Entropy of a five-state model with exclusions on the square lattice

Each site of the infinite square lattice is in one of the states a, b, c, d, e. Nearest neighbours may not form the pairs ae, bc, bd, be, cc, dd or de, in either order. All allowed configurations have weight 1. Bound κ = lim Z^(1/N), where Z sums these weights on a rectangle of N sites with free boundaries. The entropy per site is ln κ.

Bounds are rounded outwards (lower ones down, upper ones up), and the gaps between them come from the printed numbers.

Let λₙ and μₙ be the growth factors of Z per row on an open strip and on a cylinder, with rows of n sites. Building Z column by column instead uses a matrix S that is symmetric, because the weights are mirror symmetric. Rayleigh's principle for S, with half of a strip as trial vector, gives κ^(n−m) ≥ λₙ/λₘ for odd m < n, and tr Sⁿ gives κⁿ ≤ μₙ for even n (Calkin–Wilf).

Each growth factor is the top eigenvalue of a transfer matrix T. Rows equivalent under spatial symmetry form one class. Entry (i, j) sums the weights of all rows of class j that can follow one of class i. Rows that are forbidden, or that nothing can follow, are left out.

Strip of 1, on a, b, c, d, e: T = [1 1 1 1 0; 1 1 0 0 0; 1 0 0 1 1; 1 0 1 0 0; 0 0 1 0 1] maps (50, 27, 35, 30, 19) to (142, 77, 99, 85, 54), so 99/35 ≤ λ₁ ≤ 77/27. Numerically, λ₁ ≈ 2.8382.
Strip of 2, on aa, ab, ac, ad, bb, cd, ce, ee: T = [1 2 2 2 1 2 0 0; 1 2 1 1 1 0 0 0; 1 1 1 2 0 1 1 0; 1 1 2 1 0 1 0 0; 1 2 0 0 1 0 0 0; 1 0 1 1 0 1 1 0; 0 0 1 0 0 1 1 1; 0 0 0 0 0 0 2 1] maps (33, 21, 23, 22, 14, 16, 8, 3) to (211, 134, 145, 138, 89, 102, 50, 19), so 50/8 ≤ λ₂ ≤ 211/33. Numerically, λ₂ ≈ 6.3408. Closing it changes nothing, so μ₂ = λ₂.
Cylinder of 3, on aaa, aab, aac, aad, abb, acd, bbb, cee, eee: T = [1 3 3 3 3 6 1 0 0; 1 3 2 2 3 2 1 0 0; 1 2 2 3 1 4 0 0 0; 1 2 3 2 1 4 0 0 0; 1 3 1 1 3 0 1 0 0; 1 1 2 2 0 3 0 0 0; 1 3 0 0 3 0 1 0 0; 0 0 0 0 0 0 0 2 1; 0 0 0 0 0 0 0 3 1] has the characteristic factor x⁵ − 16x⁴ + 39x³ + 88x² − 12x − 32, so μ₃ ≈ 12.231.

Each eigenvalue lies between a Rayleigh quotient and the largest ratio (Tv)ᵢ/vᵢ of a positive vector (Collatz–Wielandt), and what follows uses those enclosures unrounded, or the exact values. The table takes the best m, and gives the least gap so far in ln κ over the entropy, Δ ≈ 0.842 per site. The time at n = 5 includes finding μ₅.
n | m | κ ≥ | κ ≤ | gap/Δ | time
2 | 1 | 2.2341 | 2.5181 | 14% | <0.01 s
3 | 1 | 2.2742 | – | 12% | <0.01 s
4 | 3 | 2.3188 | 2.3336 | 0.76% | 0.01 s
5 | 3 | 2.3194 | – | 0.72% | 0.04 s
6 | 5 | 2.3201 | 2.3217 | 0.082% | 0.4 s
7 | 5 | 2.3202 | – | 0.077% | 0.5 s
8 | 7 | 2.32025 | 2.32045 | 0.010% | 16 s

Parity matters here: μ₃^(1/3) = 2.304 is below κ. The trial vector may also weight the states a, b, c, d, e along each side of the strip: (3, 2, 2, 2, 1) lifts √(λ₃/λ₁) from 2.2742 to 2.3188, and (4, 3, 3, 3, 2) lifts √(λ₅/λ₃) from 2.31942 to 2.32024.

Altogether 0.841674 ≤ ln κ ≤ 0.841762. With activities exp(∓0.02) for state a, μ₈ gives κ ≤ 2.29328 and κ ≤ 2.34808. By convexity, with κ ≥ 2.32025, its share ρ of the sites obeys 0.584 ≤ ρ ≤ 0.597.